Stretching zero-point energy of 1-fluoro-2-methylpropene

Consider the 7 bonds to hydrogen of 1-fluoro-2-methylpropene (SMILES CC(C)=CF), leaving out all other motion: 1 is C–H (1.094 Å, a = 1.92 Å⁻¹); 2 and 3 are C–H (1.105 Å, a = 1.95 Å⁻¹); 4 is C–H (1.101 Å, a = 1.93 Å⁻¹); 5 and 6 are C–H (1.104 Å, a = 1.95 Å⁻¹); 7 is C–H (1.098 Å, a = 1.92 Å⁻¹). With Δrᵢ a bond's extension and aᵢ its Morse parameter, let xᵢ = aᵢΔrᵢ ∈ ℝ, pᵢ = −i∂/∂xᵢ and yᵢ = 1 − exp(−xᵢ). Wilson's kinetic matrix and B3LYP/def2-SVP force constants, rounded and without couplings under 0.4%, give symmetric matrices g and f. In cm⁻¹, H = p·gp + y·fy, with

p·gp = 66.8(p₁² + p₇²) + 68.9(p₂² + p₃² + p₅² + p₆²) + 67.5p₄² − 3.1(p₂p₃ + p₅p₆) − 3.3(p₂p₄ + p₃p₄ + p₅p₇ + p₆p₇),
y·fy = 38300y₁² + 34100(y₂² + y₃²) + 35900y₄² + 34200(y₅² + y₆²) + 37000y₇² + 560y₂y₃ + 310(y₂y₄ + y₃y₄) + 530y₅y₆.

Bound its lowest eigenvalue E. All claims are about this model, not about experiment.

Bounds, including any figure marked "at least", are rounded outwards (lower ones down, upper ones up); within lower bounds, ε and d·η/2 are rounded up, and the bonds' energies down. The percentages below come from the printed numbers.

Uncoupled, each bond would be a Morse oscillator with energy √(gᵢᵢfᵢᵢ) − gᵢᵢ/4, in all 1582.8124 + 2·1515.5796 + 1539.8042 + 2·1517.8255 + 1555.4323 = 10744.8591. Since |2gᵢⱼpᵢpⱼ| ≤ ε(gᵢᵢpᵢ² + gⱼⱼpⱼ²) for ε = |gᵢⱼ|/√(gᵢᵢgⱼⱼ), and likewise for f, paying for the cross terms leaves the shares (1, 0.952, 0.952, 0.95, 0.952, 0.952, 0.95) of the gᵢᵢ and (1, 0.986, 0.986, 0.99, 0.992, 0.992, 1) of the fᵢᵢ. So E ≥ 1582.81 + 2·1468.66 + 1493.62 + 2·1475.35 + 1516.46 = 10480.91, and with one quantum in bond 2 the next level is at least 13319.84.

Completing a square with any vector field F(x) gives p·gp ≥ div F − F·g⁻¹F. Take F = N(y − η) for a matrix N with diagonal d, so that div F = Σdᵢ(1 − yᵢ), and put η = f⁻¹d/2. What remains is a quadratic form, and

E ≥ tr N − d·η/2 whenever f − Nᵀg⁻¹N ⪰ 0.

For N = diag(1599.5, 1505.9, 1505.9, 1525.4, 1504.2, 1504.2, 1533.8) that matrix has the pivots 0.595, 1150, 948, 5.08, 1320, 1140, 8.93, and E ≥ 10678.9 − 114.32. The choice N = √(gf) makes the matrix vanish. Its trace is half the sum of the harmonic frequencies 3021.7, 3022.7, 3087.1, 3092.4, 3133.7, 3167.7, 3199.0, which before their rounding is at least 10862.211. It has d = (1599.51, 1532.46, 1532.46, 1556.36, 1534.76, 1534.76, 1571.90) and η = (0.0209, 0.0222, 0.0222, 0.0215, 0.0223, 0.0223, 0.0212), whose unrounded values give d·η/2 ≤ 118.292.

From above, take the product of exp(−bᵢ(1 − mᵢ)xᵢ + bᵢyᵢ), with b = (23.94, 22.25, 22.25, 23.06, 22.28, 22.28, 23.53) and means ⟨y⟩ = m = (0.0209, 0.0222, 0.0222, 0.0215, 0.0223, 0.0223, 0.0212). Its energy is 5313.52 (kinetic) + 5313.77 (variances) + 118.42 (m·fm). Ritz's method multiplies it by polynomials in y. Each distance below is to the best opposite bound, 10743.932845 or 10743.932847, relative to the anharmonic correction 118.292.

method | bound | distance | time
N diagonal | ≥ 10564.58 | 152% | 40 ms
N on bonds that meet (19 entries) | ≥ 10743.919 | 0.012% | 30 ms
N full (49 entries) | ≥ 10743.919 | 0.012% | 10 ms
degree 0 (1 function) | ≤ 10745.8 | 1.6% | 40 ms
degree 2 (36 functions) | ≤ 10743.961 | 0.024% | 50 ms
degree 4 (330 functions) | ≤ 10743.932897 | 4.4×10⁻⁵% | 70 ms
degree 6 (1716 functions) | ≤ 10743.932847 | 1.7×10⁻⁶% | 100 ms

Temple's inequality, with the variance 0.003101 at degree 6 and the next level's bound 13319.84, gives E ≥ 10743.932845. That beats the full N. So 10743.932845 ≤ E ≤ 10743.932847 for 1-fluoro-2-methylpropene, and the uncoupled value is too high by at least 0.92.

Forcing some entries of N to zero, and maximizing its trace again, shows what the 5 kinds of pair with the largest |NᵢⱼNⱼᵢ| are worth; the loss is the fall in the lower bound. Couplings are relative to the geometric mean of the diagonal, and the correlation of the y's is the Ritz state's.

pairs | bonds | in g | in f | correlation | loss
(5,7) (6,7) | C–H, C–H | −0.024 | 0 | −0.012 | 53
(2,4) (3,4) | C–H, C–H | −0.024 | 0.004 | −0.014 | 43
(5,6) | C–H, C–H | −0.022 | 0.008 | −0.015 | 22
(2,3) | C–H, C–H | −0.022 | 0.008 | −0.015 | 22
(1,2) (1,3) | C–H, C–H | 0 | 0 | 0.000 | <0.3

For other masses, recalculate the full N, and the Ritz value at degree 6 with b and m adapted to the new g. A deuteron on bond 1 makes g₁₁ = 35.99 and 10326.169 ≤ E ≤ 10326.183. A deuteron on bond 2 makes g₂₂ = 37.12 and 10343.747 ≤ E ≤ 10343.763. A deuteron on bond 4 makes g₄₄ = 36.37 and 10337.322 ≤ E ≤ 10337.338. A deuteron on bond 5 makes g₅₅ = 37.12 and 10343.204 ≤ E ≤ 10343.220. A deuteron on bond 7 makes g₇₇ = 35.99 and 10333.186 ≤ E ≤ 10333.201. In this model deuterium therefore prefers bond 1 (C–H), by at least 7.0 cm⁻¹.

Gaps and ratios use the printed bounds unless stated. Intermediate decimals and uncertified values are each rounded from full precision. The final lower bound is from Temple's inequality.